Is there a complete gap above band 6 of a rectangular lattice with plane group p2mg?

An atom in the infinite continuum has H = −∇² + V with

V = −2.5 sin x sin y + 1.5 cos 2x cos y.

The coordinates are the phases bᵢ·r of the cell's reciprocal basis, so ∇² = ∂x² + 2∂y², with energies in units of ħ²b₁²/2m. Reciprocal vectors G = (h, j) have integer entries, and |G|² = h² + 2j². Bound Δ = min E₇(k) − max E₆(k), over the whole Brillouin zone of the primitive cell.

Bounds are rounded outwards (lower ones down, upper ones up), and squared distances are rounded up. Percentages and bounds on Δ come from the printed numbers, unless marked “before rounding” or “by slope”.

Term by term V ≥ −(2.5×1 + 1.5×1) = −4, and subdividing the cell proves V ≥ v = −2.92. Treated as separate oscillators (uncertified), the wells give Δ ≈ 1.2.

well at (in units of π) | per primitive cell | V | curvatures κ | quanta √(2κ) | lowest level
(1/2, 0.33) | 2 | −2.92 | 5.23, 5.83 | 3.23, 3.41 | 0.40
(0, 1) | 2 | −1.50 | 0.659, 8.34 | 1.15, 4.08 | 1.12

Symmetry and time reversal leave 1/4 of the zone, a quadrilateral with corners Γ = (0, 0), X = (1/2, 0), Y = (0, 1/2) and S = (1/2, 1/2), where |k|² ≤ 3/4. Plane waves up to a cutoff give upper bounds. On the rest H(k) ≥ d(G) = (|G| − |k|max)² − 2.92. If every d exceeds 3.9, subtracting Σ V|G⟩⟨G|V/(d − 3.9) over them (Schur) gives a lower matrix, whose levels below 3.9 are lower bounds at every k. Where a coarse search puts the edges, the two matrices give:

G² up to | waves | least d | E₆ at (1/5, 1/5) | E₇ at (0, 1/10)
4 | 11 | (√6 − 0.866)² − 2.92 ≈ −0.4 | ≤ 2.751, no lower bound | ≤ 2.881, no lower bound
11 | 27 | (√12 − 0.866)² − 2.92 ≈ 3.8 | ≤ 2.560, no lower bound | ≤ 2.738, no lower bound
22 | 51 | (√24 − 0.866)² − 2.92 ≈ 13.3 | [2.51709, 2.51752] | [2.69678, 2.69764]
44 | 101 | (√48 − 0.866)² − 2.92 ≈ 33.8 | [2.517295, 2.517297] | [2.697239, 2.697241]

With 101 waves, the symmetry points and corners show that Δ ≤ 2.712 − 2.464 = 0.248:

k | levels for V = 0 | lower bands, roughly | E₆ | E₇
Γ | 0, 1 (×2), 2 (×2), 3 (×4) | −0.57, −0.07, 0.70, 1.58, 2.40 | [2.424, 2.425] | [2.811, 2.812]
X | 1/4 (×2), 9/4 (×6) | −0.38, −0.38, 1.25, 1.25, 2.11 | [2.112, 2.113] | [3.197, 3.198]
Y | 1/2 (×2), 3/2 (×4), 9/2 (×6) | −0.31, −0.28, 0.92, 1.18, 1.57 | [1.931, 1.932] | [3.818, 3.819]
S | 3/4 (×4), 11/4 (×4) | −0.28, −0.28, 0.85, 0.85, 2.46 | [2.464, 2.465] | [2.711, 2.712]

In between, use that H(k) − |k|² is affine in k. Cut the domain into six cells and freeze the six lowest states of each centre. Their top Ritz value is at least E₆ and convex in k, so the corners prove E₆ ≤ 2.780:

corners | top Ritz value there
Γ, (0, 1/4), (1/8, 1/8) | 2.672, 2.370, 2.539
Γ, X, (1/4, 1/4) | 2.640, 2.278, 2.780
(0, 1/4), Y, (1/4, 1/4) | 2.199, 1.958, 2.551
(1/8, 1/8), (0, 1/4), (1/4, 1/4) | 2.593, 2.205, 2.531
(1/4, 1/4), Y, S | 2.561, 1.943, 2.670
(1/4, 1/4), X, S | 2.714, 2.416, 2.728

For E₇, cut the domain afresh, and in each cell add to the lower matrix a large multiple of the projector on the centre's six lowest states. That has rank six, so the least eigenvalue μ is still at most E₇. For any point c, μ − |k − c|² is concave in k, so its least value at the corners bounds the whole cell. With rounded entries this gives E₇ ≥ 2.506:

corners | μ there | c | squared distance to c | least difference
Γ, (0, 1/4), (1/8, 1/8) | 2.573, 2.862, 2.703 | Γ | 0, 0.125, 0.047 | 2.573
Γ, X, (1/4, 1/4) | 2.630, 2.998, 2.596 | (0.15, 0.15) | 0.068, 0.168, 0.030 | 2.562
(0, 1/4), Y, (1/4, 1/4) | 3.029, 3.802, 2.716 | (1/4, 1/4) | 0.063, 0.188, 0 | 2.716
(1/8, 1/8), (0, 1/4), (1/4, 1/4) | 2.643, 3.016, 2.760 | (1/8, 1/8) | 0, 0.047, 0.047 | 2.643
(1/4, 1/4), Y, S | 2.719, 3.802, 2.506 | S | 0.188, 0.250, 0 | 2.506
(1/4, 1/4), X, S | 2.593, 2.858, 2.581 | (0.38, 0.38) | 0.051, 0.304, 0.044 | 2.537

Conversely, E₆ ≥ 2.5415430 at about (0.273, 0.233) and E₇ ≤ 2.6797864 at about (0.468, 0.500), both found by the bisection below, so Δ ≤ 0.1382434. The slack is the distance to that, as a share of its size. Now bisect the worst cell repeatedly, each half keeping its parent's bound if that is better. Here the corner values and distances aren't rounded. For comparison, the last column uses only that √(E + 2.92) has slope at most 1 in k, with at least as many cells.

cells | max E₆ ≤ | min E₇ ≥ | Δ ≥ | slack | time | Δ ≥, by slope
2 + 2 | 3.055 | 2.120 | −0.935 | 776% | 22 ms | −4.123
6 + 6 | 2.780 | 2.506 | −0.274 | 298% | 86 ms | −2.071
24 + 24 | 2.622 | 2.620 | −0.002 | 101% | 0.4 s | −0.899
100 + 100 | 2.5449 | 2.6789 | 0.1340 | 3.1% | 1.4 s | −0.289
400 + 400 | 2.5415448 | 2.6797845 | 0.1382397 | 0.0027% | 5.7 s | 0.011

So 0.1382397 ≤ Δ ≤ 0.1382434, and the gap is complete. Before rounding, the cutoff's uncertainty in the two levels behind the upper bound makes up 61% of this interval. Discarding the cells whose bounds rule them out puts the maximum within 0.035 of (0.273, 0.233) and the minimum within 0.013 of (0.468, 0.5), up to symmetry, so the gap is indirect. The symmetry points and corners alone overestimate Δ by at least 2.711 − 2.465 − 0.1383 = 0.1077. The oscillator estimate is about 8.7 times the gap.

The same proof at other depths gives:

V scaled by | max E₆ | min E₇ | Δ
0.25 | [2.948, 2.949] | [2.413, 2.414] | [−0.536, −0.534]
0.5 | [2.812, 2.813] | [2.558, 2.559] | [−0.255, −0.253]
0.75 | [2.685, 2.686] | [2.623, 2.624] | [−0.063, −0.061]
1 | [2.5415430, 2.5415448] | [2.6797845, 2.6797864] | [0.1382397, 0.1382434]

The gap opens between 0.75 and 1 times this depth.